Bottom of the lowest band, from local energies, in a one-dimensional lattice without a centre of inversion

A particle in the infinite continuum has H = −∇² + V, where

V = 0.3 C₁ − 0.3 C₂ − 0.2 C₃
C₁ = cos x
C₂ = cos 2x
C₃ = sin 3x

Here x is the position times the lattice's wave number b, and energies are in units of ħ²b²/2m. Bound the least energy E₀, which is measured from V's mean.

Bounds are rounded outwards (lower ones down, upper ones up). Percentages come from the printed numbers.

Term by term V ≥ −(0.3×1 + 0.3×1 + 0.2×1) = −0.8, and subdividing the cell proves V ≥ v = −0.692. To improve on E₀ ≥ −0.692, write H = (∇ + ∇S)†·(∇ + ∇S) + ε, with S real and periodic. Here ε = V + ∇²S − |∇S|² is the local energy of exp(−S). The first term is nonnegative and annihilates exp(−S), so min ε ≤ E₀ ≤ max ε (Barta).

Build S from C₁, C₂ and C₃. Each symmetrized wave C below has −∇²C = tC, so its coefficient in ∇Cᵢ·∇Cⱼ is that in CᵢCⱼ times (tᵢ + tⱼ − t)/2.

wave | t | size at most
C₁ | 1 | 1
C₂ | 4 | 1
C₃ | 9 | 1
C₄ = sin x | 1 | 1
C₅ = sin 2x | 4 | 1
C₆ = cos 3x | 9 | 1
C₇ = cos 4x | 16 | 1
C₈ = sin 4x | 16 | 1
C₉ = sin 5x | 25 | 1
C₁₀ = cos 6x | 36 | 1

C₁² = 1/2 + (1/2) C₂, so |∇C₁|² = 1/2 − (1/2) C₂
C₁C₂ = (1/2) C₁ + (1/2) C₆, so ∇C₁·∇C₂ = C₁ − C₆
C₁C₃ = (1/2) C₅ + (1/2) C₈, so ∇C₁·∇C₃ = (3/2) C₅ − (3/2) C₈
C₂² = 1/2 + (1/2) C₇, so |∇C₂|² = 2 − 2 C₇
C₂C₃ = (1/2) C₄ + (1/2) C₉, so ∇C₂·∇C₃ = 3 C₄ − 3 C₉
C₃² = 1/2 − (1/2) C₁₀, so |∇C₃|² = 9/2 + (9/2) C₁₀

For S = s₁C₁ + s₂C₂ + s₃C₃, ε has mean −0.5 s₁² − 2 s₂² − 4.5 s₃², and its terms include C₁ times 0.3 − s₁ − 2 s₁s₂, C₂ times −0.3 − 4 s₂ + 0.5 s₁² and C₃ times −0.2 − 9 s₃.

The coefficients 0.3, −0.075 and −1/45 would make ∇²S cancel V. Tuned for a term-by-term estimate, S = 0.34 C₁ − 0.06 C₂ − 0.022 C₃ gives
ε = −0.067178 + 0.0008 C₁ − 0.0022 C₂ − 0.002 C₃ − 0.00792 C₄ + 0.02244 C₅ − 0.0408 C₆ + 0.0072 C₇ − 0.02244 C₈ + 0.00792 C₉ − 0.002178 C₁₀.
The waves add up to at most 0.11590 in size, so E₀ ≥ −0.1831.

Tuned for the true minimum, S = 0.3 C₁ − 0.047 C₂ − 0.022 C₃ gives
ε = −0.051596 + 0.0282 C₁ − 0.067 C₂ − 0.002 C₃ − 0.006204 C₄ + 0.0198 C₅ − 0.0282 C₆ + 0.004418 C₇ − 0.0198 C₈ + 0.006204 C₉ − 0.002178 C₁₀.
At x = 0, ε ≈ −0.1164, and subdivision proves −0.1263 ≤ ε ≤ 0.061 everywhere.

Since min ε is concave in S, it can be maximized numerically, and then proved by subdivision. The listed waves join S in order of their terms' sizes in the last ε above. The shortfall is measured from the upper end of −0.0668897 ≤ E₀ ≤ −0.0668896, which Ritz's method and a Schur complement give in 53 fully symmetric functions (the ground state is positive, so it has that symmetry).

waves in S | rounded coefficients of C₁, C₂, C₃ | E₀ ≥ | relative shortfall | time
C₁, C₂ and C₃ | 0.31, −0.047, −0.023 | −0.1237 | 85% | 6 ms
+ C₅, C₆ | 0.33, −0.059, −0.020 | −0.0935 | 40% | 12 ms
+ C₄, C₈, C₉ | 0.34, −0.059, −0.021 | −0.0701 | 4.8% | 17 ms
+ C₇, C₁₀ | 0.34, −0.060, −0.021 | −0.0689 | 3.0% | 14 ms
+ 10 more from the previous row's ε | 0.34, −0.059, −0.021 | −0.0682 | 2.0% | 21 ms

Second-order perturbation theory gives −0.3²×(1/2)/1 − 0.3²×(1/2)/4 − 0.2²×(1/2)/9 ≈ −0.05847, which is provably too high, by about 13% of |E₀|.

Scale V by λ, and compare the first row's bound and relative shortfall with those of the Schur complement on the 7 functions of least t, which lowers λV among the rest to a floor proved afresh for each λ. Barta's bounds use the unrounded coefficients.

λ | E₀ at most | floor of λV | rounded coefficients in S | Barta | Schur
0.25 | −0.0038094559 | −0.173 | 0.076, −0.017, −0.0057 | −0.00882 (132%) | −0.0038094578 (5.0×10⁻⁵%)
1 | −0.0668896 | −0.692 | 0.31, −0.047, −0.023 | −0.1237 (85%) | −0.0668918 (0.0033%)
4 | −0.9658 | −2.77 | 1.1, −0.03, −0.07 | −1.188 (23%) | −0.9672 (0.14%)
16 | −6.94 | −11.1 | 2.2, −0.09, −0.21 | −7.49 (7.9%) | −7.13 (2.7%)

The Schur bound is the higher at each of these depths.